Stability against breakup of charges (+2, −1, −1, −2, +2) of masses (∞, 5, 5, 5, 1) in a plane

Five point charges move in a continuous plane, with H = Σ pᵢ²/2mᵢ + Σᵢ<ⱼ qᵢqⱼ/rᵢⱼ and ħ = 1. Particles 1 to 5 have charges +2, −1, −1, −2, +2 and masses ∞, 5, 5, 5, 1. E is the bottom of the spectrum, with identical particles symmetric in space. Labels such as 12 name groups of particles. Is there a bound state, and by how much?

All bounds are rounded outwards (lower ones down, upper ones up), with T and the required −V rounded up. Percentages come from the printed numbers and, except the first trial function's, are rounded down.

By the HVZ theorem the continuum starts at the lowest breakup into two fragments. A trial energy proves binding only against lower bounds on those. A fragment with no attraction counts as 0, and a pair with attraction −g/r and ν = 1/mᵢ + 1/mⱼ has −2g²/ν. Triples are bounded below by a verified local energy (Barta) or by their pairs, and quadruples by a splitting into triples. Upper bounds come from Gaussians or from their own breakups. Rounded outwards:
12, 13: g = 2, ν = 0.2, energy −40
14: g = 4, ν = 0.2, energy −160
25, 35: g = 2, ν = 1.2, energy [−6.667, −6.666]
45: g = 4, ν = 1.2, energy [−26.667, −26.666]
123: [−59.704, −59.498], at least 48% below its pair 12
124, 134: [−160.415, −160.000], not shown to be below its pair 14
125, 135: [−40.059, −40.000], not shown to be below its pair 12
145: [−160.317, −160.000], not shown to be below its pair 14
235: [−10.900, −10.842], at least 62% below its pair 25
245, 345: [−26.936, −26.733], at least 0.24% below its pair 45
1234: [−160.688, −160.000]
1235: [−60.717, −59.498]
1245, 1345: [−169.424, −166.710]
2345: [−27.384, −26.733]

The breakups, up to symmetry, are:
fragments | their charges | energy
235 + 14 | 0, 0 | [−170.900, −170.842]
1245 + 3 | +1, −1 | [−169.424, −166.710]
124 + 35 | −1, +1 | [−167.082, −166.666]
145 + 23 | +2, −2 | [−160.317, −160.000]
1234 + 5 | −2, +2 | [−160.688, −160.000]
123 + 45 | 0, 0 | [−86.371, −86.164]
245 + 13 | −1, +1 | [−66.936, −66.733]
1235 + 4 | +2, −2 | [−60.717, −59.498]
125 + 34 | +3, −3 | [−40.059, −40.000]
2345 + 1 | −2, +2 | [−27.384, −26.733]
234 + 15 | −4, +4 | 0
The lowest is 235 + 14.

A first trial function is exp(−Σ aᵢⱼrᵢⱼ²), with a₁₂ = a₁₃ = 1.7, a₁₄ = 630, a₂₅ = a₃₅ = 2.8, a₄₅ = 0.12 and the rest zero. Its kinetic energy is Σaν ≈ (2 × 1.7 × 0.2 + 630 × 0.2 + 2 × 2.8 × 1.2 + 0.12 × 1.2) ≈ 133.5. Each ⟨1/r⟩ is √(2π/Ω), where Ω is the pair's resistance in a network of conductances aᵢⱼ: Ω₁₂ = Ω₁₃ = 0.3954, Ω₁₄ = 0.001587, Ω₁₅ = 0.4473, Ω₂₃ = 0.4444, Ω₂₄ = Ω₃₄ = 0.3969, Ω₂₅ = Ω₃₅ = 0.2861, Ω₄₅ = 0.4487. The potential energy is −4 × 3.986 − 4 × 62.92 + 4 × 3.748 + 3.760 + 4 × 3.979 − 4 × 4.686 − 4 × 3.742 ≈ −266.7. The total, about −133.2, is 22% short of −170.900.

Sums of such Gaussians, symmetrized and with every aᵢⱼ locally optimized as a random search adds terms, under a growing cap on their widths, give in ball arithmetic the upper bounds U. Margins are relative, and rounded down.
Gaussians | U | margin below −170.900 | below −170.842 (no proof) | seconds
1 | −134.5 | −21.3% | −21.3% | 0.08
4 | −167.7 | −1.88% | −1.84% | 0.4
12 | −170.5 | −0.235% | −0.201% | 1.3
35 | −170.817 | −0.0486% | −0.0147% | 2.8
100 | −171.315 | 0.242% | 0.276% | 7.0
300 | −171.363 | 0.270% | 0.304% | 31

U first passes −170.900 with 100 Gaussians. The system is bound, by at least 0.463. A separate splitting of H into triples gives E ≥ −179.77, so the binding energy is at most 8.93.

In the last trial state (⟨1/r⟩ is rounded so as to raise the energy, and ⟨r⟩ is uncertified):
pairs | qᵢqⱼ | ⟨1/r⟩ | ⟨r⟩ | ⟨r⟩ of the pair alone
12, 13 | −2 | 6.8931 | 0.300 | 0.0500
14 | −4 | 79.286 | 0.0254 | 0.0250
15 | +4 | 5.0477 | 0.338 | –
23 | +1 | 4.2985 | 0.346 | –
24, 34 | +2 | 6.2334 | 0.302 | –
25, 35 | −2 | 6.6592 | 0.291 | 0.300
45 | −4 | 5.1981 | 0.339 | 0.150
Its potential energy is thus V ≤ −342.72, and its kinetic energy is found to be T ≤ 11.382/m₂ + 11.382/m₃ + 788.12/m₄ + 9.1881/m₅. For other masses the same state, best dilated, gives E ≤ −V²/(4T). That proves binding if it's below each breakup whose fragments don't have opposite charges, since a 1/r tail binds any that do. For a fragment of three or more, lighter particles keep the lower bound, and ones f times as heavy at worst multiply it by f. For example:
change | T | E ≤ | those breakups ≥ | verdict
m₂ × 0.8 | 171.94 | −170.78 | −170.90 (14 + 235) | undecided
m₂ × 1.25 | 170.91 | −171.81 | −173.63 (14 + 235) | undecided
m₄ × 0.8 | 210.78 | −139.31 | −138.90 (14 + 235) | bound
m₄ × 1.25 | 139.85 | −209.96 | −210.90 (14 + 235) | undecided
m₅ × 0.8 | 173.67 | −169.08 | −170.90 (14 + 235) | undecided
m₅ × 1.25 | 169.53 | −173.20 | −173.63 (14 + 235) | undecided
m₂ and m₃ × 0.8 | 172.51 | −170.21 | −170.90 (14 + 235) | undecided
m₂ and m₃ × 1.25 | 170.46 | −172.26 | −173.63 (14 + 235) | undecided
At the original masses it's enough that −V ≥ 342.27 > √(4 × 171.37 × 170.900). The repulsions add up to at most 49.43 and can only raise thresholds, so they could all be 0.91% stronger.